Be₂⁷⁺ at a bond length of 2, lowest δu state: a short moment bootstrap, with its complete proof

An electron moves around two fixed nuclei on the z axis: A, of charge 4, at z = −1, and B, of charge 4, at z = 1. Its distances are a from A and b from B. E is the lowest level with angular momentum 2 about the z axis that is odd in z. In atomic units, without the constant Coulomb energy between A and B,
  H = −∇²/2 + V, with V = −4/a − 4/b.
A large variational calculation gives a computed E, which guides the searches but is not used in the proofs. The task is to bound E from both sides without a basis set, by a proof that can be checked by hand.

The configurations are |a − b| ≤ 2 ≤ a + b. Let c = (a² + b² − 4)/(2ab), the cosine of the angle between the directions to A and B. Also z = (a² − b²)/4. The lowest state is unique and has no nodes beyond those that its symmetry forces, so it is χ times a function of a and b that is symmetric in a and b, where χ = (x + iy)²z. As ∇²χ = 0, ∇²(χf) = χΔf, where Δf = ∇²f + 2∇χ·∇f/χ. Then
  |∇a|² = 1, |∇b|² = 1, ∇a·∇b = c, Δa = 2/(az) + 8/a, Δb = 8/b − 2/(bz).

Let ψ be the lowest state, ⟨X⟩ the mean of X with weight |ψ|², and g = ∇ ln(ψ/χ). For any function f, ⟨f(H − E)⟩ = 0, which after integrating by parts reads
  ⟨f|g|²/2 + f(V − E) − Δf/4⟩ = 0.
For any vector field Y, integrating by parts gives
  ⟨Y·g + div Y/2⟩ = 0,
where div includes the weight |χ|², so that div(h∇v) = ∇h·∇v + hΔv. Here Y and ∇f must stay bounded near the charges, have no jumps, and grow at most like a power, so that no boundary term is left. The bootstrap keeps a few of these identities, forgets that they come from a wave function, and allows any probability distribution of the configuration and of g that satisfies them. The bound is the lowest energy of any allowed distribution. An identity that this distribution already satisfies can't improve it alone. One that it violates may not either, if other distributions tie with it. To prove a bound, add the identities with multipliers, so that f and Y become sums. Completing the square in g gives
  ⟨f(V − E) − Δf/4 + div Y/2 − |Y|²/(2f)⟩ ≤ 0, provided that f ≥ 0.
So if the function in these brackets is nowhere negative with E₀ in place of E, then (E − E₀)⟨f⟩ ≥ 0, and E ≥ E₀. “Proved” means that this was verified rigorously for all configurations by Bernstein subdivision. Proved bounds are rounded outwards, the window comes from the printed bounds, and its percentage is rounded up. Limits are for ε → 0⁺, and a vanishing probability can still add to a mean that is large there. The distributions are rounded, so they meet even the kept identities only to within about 3% of their terms.

Each round scans a list of 10 simple identities for single additions, taking each f with its matching Y. It also looks for groups, by adding all the identities up to some degree and, if they gain, dropping the least useful in turn. It sets aside additions that gain too little, are numerically doubtful, or would make more than 6 identities in all. Of the rest it keeps the one with the largest estimate of ln(old gap/new gap)/(n + 1), even if another has a better bound. Here n is the number of identities added, and the gap is to the computed E. Any other additions shown are picked afterwards, and only if their bounds are worse and don't nearly tie. The tests on the distributions also come afterwards, and play no part in the choice.

Start with (1) and (2):
  (1) f = 1: ⟨|g|²⟩/2 − 4⟨1/a⟩ − 4⟨1/b⟩ − E = 0.
  (2) Y = ∇a + ∇b: ⟨∇a·g⟩ + ⟨∇b·g⟩ + ⟨1/(az)⟩ − ⟨1/(bz)⟩ + 4⟨1/a⟩ + 4⟨1/b⟩ = 0.
With f = 1 and Y = 1.334∇a + 1.334∇b, E ≥ −3.56 is proved.
The allowed distribution with the lowest energy is about this one (computed), which no wave function has:
  probability 1 at a = 1/ε + 2, b = 1/ε (far away, on the axis, on the side of B), with g = −1.33∇a − 1.33∇b
  probability 1.8ε at a = 2 + ε, b = ε (at B), with g = −1.33∇a − 1.33∇b

Round 1. Some of the candidate identities, tested on this distribution with E = −3.56:
  (3) f = a + b: ⟨(a + b)|g|²⟩/2 − ⟨1/(az)⟩/2 + ⟨1/(bz)⟩/2 − 2⟨1/a⟩ − 2⟨1/b⟩ − 8 − 4⟨a/b⟩ − 4⟨b/a⟩ − E⟨a + b⟩ = 0.
    Here the left side tends to +∞.
  (4) Y = a∇b + b∇a: ⟨b∇a·g⟩ + ⟨a∇b·g⟩ − ⟨a/(bz)⟩ + ⟨b/(az)⟩ + 4⟨a/b⟩ + 4⟨b/a⟩ + ⟨c⟩ = 0.
    Here the left side tends to −∞.
  (5) f = ab: ⟨ab|g|²⟩/2 + ⟨a/(bz)⟩/2 − ⟨b/(az)⟩/2 − 2⟨a/b⟩ − 2⟨b/a⟩ − 4⟨a⟩ − 4⟨b⟩ − ⟨c⟩/2 − E⟨ab⟩ = 0.
    Here the left side tends to +∞.
  (6) Y = ab∇a + ab∇b: ⟨ab∇a·g⟩ + ⟨ab∇b·g⟩ − ⟨a/z⟩ + ⟨b/z⟩ + ⟨a(9 + c)⟩/2 + ⟨b(9 + c)⟩/2 = 0.
    Here the left side tends to −∞.
Adding identities to those kept so far would give (computed):
  (3) and (4): E ≥ −1.99
  (5) and (6): E ≥ −2.42
Keep (3) and (4). Leaving one of them out would give, for example (computed):
  (3) alone: E ≥ −2.36
With none left out, the optimum is near f = 1 + 0.492a + 0.492b and Y = (1.86 + 0.757b)∇a + (1.86 + 0.757a)∇b.
The search goes on, and adds identities in one more round. A short proof is then sought for each round in turn, from the last back, and this is the latest round that gives one. The best bound proved along the way, by Bernstein subdivision, is E ≥ −1.98, with f = 1 + 0.023a + 0.023b and Y = (1.216 − 0.14a + 0.11b)∇a + (1.216 + 0.11a − 0.14b)∇b.

For a short proof, settle for E₀ = −2. Try larger and larger scales for the multipliers, rounding them to whole numbers one at a time and optimizing the rest again. The shortest proof found has f = 28 + 14a + 14b and Y = (53 + 21b)∇a + (53 + 21a)∇b. Then
  Δf = 28/(az) − 28/(bz) + 112/a + 112/b
  div Y = 106/(az) − 106/(bz) − 42a/(bz) + 424/a + 42b/(az) + 424/b + 168a/b + 168b/a + 42c
  |Y|² = (53 + 21b)² + (53 + 21a)² + 2c(53 + 21a)(53 + 21b)
  U = f(V − E₀) − Δf/4 + div Y/2 = 46/(az) − 46/(bz) − 21a/(bz) + 72/a + 21b/(az) + 72/b − 56 + 28a/b + 28b/a + 28a + 28b + 21c
No term of f is negative, so it remains to show that 2fU ≥ |Y|². Multiply by D = ab(a + b), which is positive:
  2DU = −368 − 252a − 252b + 144a² + 288ab + 144b² + 77a³ − 35a²b − 35ab² + 77b³ + 56a³b + 112a²b² + 56ab³
  D|Y|² = −11236a − 11236b − 4452a² − 8904ab − 4452b² + 2809a³ + 6663a²b + 6663ab² + 2809b³ + 1113a⁴ + 4452a³b + 6678a²b² + 4452ab³ + 1113b⁴ + 882a⁴b + 882a³b² + 882a²b³ + 882ab⁴
  N = D(2fU − |Y|²) = −10304 − 972a − 972b + 4956a² + 9912ab + 4956b² + 1363a³ − 1595a²b − 1595ab² + 1363b³ − 35a⁴ − 2296a³b − 4522a²b² − 2296ab³ − 35b⁴ − 98a⁴b + 1470a³b² + 1470a²b³ − 98ab⁴
Using the symmetry, put a = 1 + v + w and b = 1 − v + w, with 0 ≤ v ≤ 1 and w ≥ 0. Then
  N = 672 + 13296w + 13720v² − 9232w² + 9800v²w − 9760w³ + 3528v⁴ − 10192v²w² + 4536w⁴ + 3528v⁴w − 6272v²w³ + 2744w⁵
Rounding each coefficient down gives N ≥ 2Q, where
  Q = 336 + 6600w + 6850v² − 4620w² + 4900v²w − 4880w³ + 1760v⁴ − 5100v²w² + 2265w⁴ + 1760v⁴w − 3140v²w³ + 1370w⁵
    Its terms come closest to cancelling near v² = 1, w = 1.6, so try simple squares, including some that are small there, and choose among them by linear programming:
    = (1060w + 64v²w + 33v⁴ + 162v²w²)(3 − 2w)²/2 + v²(5 − 2w²)²(960 + 11v²)/4 + (39 + 224w)(7 + 8v² − 6w²)²/6 + 46w²(7 − 6w + 2v²w)² + w(1 − v²)(2 + 96w + 1294v² + 33v²w + 1125w³ + 585v²w³)/3 + 35/2 + 122v² + 4507v⁴/4 + 26w⁵
In the final forms, every term is a product of squares and of factors that are nonnegative in the allowed ranges, so N ≥ 0 everywhere, and E ≥ −2.

For an upper bound, try ψ = χP exp(−S), with S = α(a + b) and P a polynomial. With the parameters optimized (computed), a constant polynomial gives −1.9274.
For one more term in it, eight candidates are tried. The best, and a few of those that do clearly worse, would give:
  a + b: −1.9274
  ab: −1.9274
  a² + b²: −1.9298
  (a − b)⁴: −1.9304
  (a − b)²: −1.9310
Keep (a − b)².

Take S = a + b and P = 14 + (a − b)². By the variational principle E ≤ ⟨WP² + |∇P|²/2⟩/⟨P²⟩, where ⟨X⟩ is now the mean of X with weight |χ|² exp(−2S). Here
  W = V + ΔS/2 − |∇S|²/2 = 1/(az) − 1/(bz) − 1 − c
  P² = 196 + 28a² − 56ab + 28b² + a⁴ − 4a³b + 6a²b² − 4ab³ + b⁴
  |∇P|²/2 = 4a² − 8ab + 4b² − 4a²c + 8abc − 4b²c
Put a = λ + μ and b = λ − μ. The volume element times |χ|² is proportional to λ²μ²(1 − μ²)²(λ² − 1)²(λ² − μ²), with μ from −1 to 1 and λ from 1 to ∞. Every integrand is then a polynomial times exp(−kλ), and the integrals Aₙ of λⁿ exp(−kλ) obey Aₙ = A₀ + nAₙ₋₁/k.
With the exact means, ⟨P²⟩ ≈ 234.7060 and ⟨WP² + |∇P|²/2⟩ ≈ −453.1705, which proves E ≤ −1.9308.

Together, −2 ≤ E ≤ −1.9308, a window of 0.0692. The continuum for this symmetry starts at 0, so the state is bound, and the window is at most 3.6% of its binding energy.